Two strictly correlated electrons in a dot of 9 squares

In the continuous plane, the density ρ is constant on unit squares, listed with their lowest corners: A (1,0) 0.1, B (2,0) 0.1, C (0,1) 0.1, D (1,1) 0.2, E (3,1) 0.1, F (0,2) 0.1, G (1,2) 0.2, H (2,2) 0.9, J (3,2) 0.2. Pairs at distance d repel with w = 1/d. V is the least mean repulsion of any plan, a joint distribution of the 2 positions with density ρ.

Bounds on V are rounded outwards (lower ones down, upper ones up). Gaps come from the printed numbers.

With ∫rρ = (4.4, 4.2) and ∫r²ρ ≈ 21.133, the mean d² of a pair is at most about 2(21.133 − 37/2) = 5.266, which would need a fixed centre of mass. As w is falling and convex in d², V ≥ 0.435.

A plan on cell centres becomes a continuous one, with the same distances, when all particles slide together across their cells. This one gives V ≤ 0.652:
probability | cells | d² | repulsion, rounded
0.1 | AH | 5 | 0.447
0.1 | BH | 4 | 0.500
0.1 | CH | 5 | 0.447
0.2 | DH | 2 | 0.707
0.1 | EH | 2 | 0.707
0.1 | FH | 4 | 0.500
0.1 | GH | 1 | 1.000
0.1 | GJ | 4 | 0.500
0.1 | HJ | 1 | 1.000

For a lower bound, take any plan and round each coordinate up or down at random, independently and without bias, to a mesh of spacing h. That adds a variance of h²/6 on average, so if w″ ≤ κ the repulsion rises by at most κh²/6 for each pair and axis, or κh²/3 in all. Lowering 1/d to (3c² − d²)/(2c³) for d < c makes κ = 2/c³. Whatever the plan, each cell's weight goes equally to its corners, giving node occupations m. So for any potential u on the nodes, the rounded plan costs at least the mesh bound, Σmu + min(repulsion − Σu), minimized over all their configurations. For h = 1 and c = 2, with an optimal u rounded:
y = 0, x = 1, 2, 3: m = 0.025, 0.05, 0.025; u = 0, 0.017, 0
y = 1, x = 0, 1, 2, 3, 4: m = 0.025, 0.1, 0.1, 0.05, 0.025; u = 0, 0.09, 0.184, 0.131, 0.037
y = 2, x = 0, 1, 2, 3, 4: m = 0.05, 0.15, 0.325, 0.3, 0.075; u = 0.017, 0.184, 0.362, 0.289, 0.112
y = 3, x = 0, 1, 2, 3, 4: m = 0.025, 0.075, 0.275, 0.275, 0.05; u = 0, 0.131, 0.289, 0.237, 0.059
Rounded down, Σmu is 0.4343 and the minimum is 0.026, with particles at (2, 2) and (2, 2).

Finer meshes, with upper bounds from sliding plans across cells of side h (the best of which stands for V in gap/V), give
h | nodes | c | mesh bound | κh²/3, rounded up | V ≥ | V ≤ | gap/V | time
1 | 18 | 2 | 0.460 | 0.084 | 0.376 | 0.652 | 53% | 0.01 s
1/2 | 54 | 1.8 | 0.495 | 0.029 | 0.466 | 0.548 | 16% | 0.02 s
1/3 | 108 | 1.7 | 0.505 | 0.016 | 0.489 | 0.531 | 8.1% | 0.03 s
1/4 | 180 | 1.7 | 0.5074 | 0.0085 | 0.4989 | 0.5261 | 5.2% | 0.05 s
1/6 | 378 | 1.6 | 0.5136 | 0.0046 | 0.5090 | 0.5227 | 2.6% | 0.2 s
1/8 | 648 | 1.6 | 0.5141 | 0.0026 | 0.5115 | 0.5215 | 1.9% | 0.5 s

Averages over the finest plan (uncertified):
one electron in | its partner's position | distance
A, around (1.5, 0.5) | (2.4, 2.6) | 2.3
B, around (2.5, 0.5) | (2.3, 2.7) | 2.3
C, around (0.5, 1.5) | (2.6, 2.4) | 2.3
D, around (1.5, 1.5) | (2.8, 2.8) | 1.9
E, around (3.5, 1.5) | (2.1, 2.7) | 1.9
F, around (0.5, 2.5) | (2.6, 2.2) | 2.1
G, around (1.5, 2.5) | (3.1, 2.3) | 1.7
H, around (2.5, 2.5) | (1.8, 1.6) | 2.0
J, around (3.5, 2.5) | (1.9, 2.3) | 1.6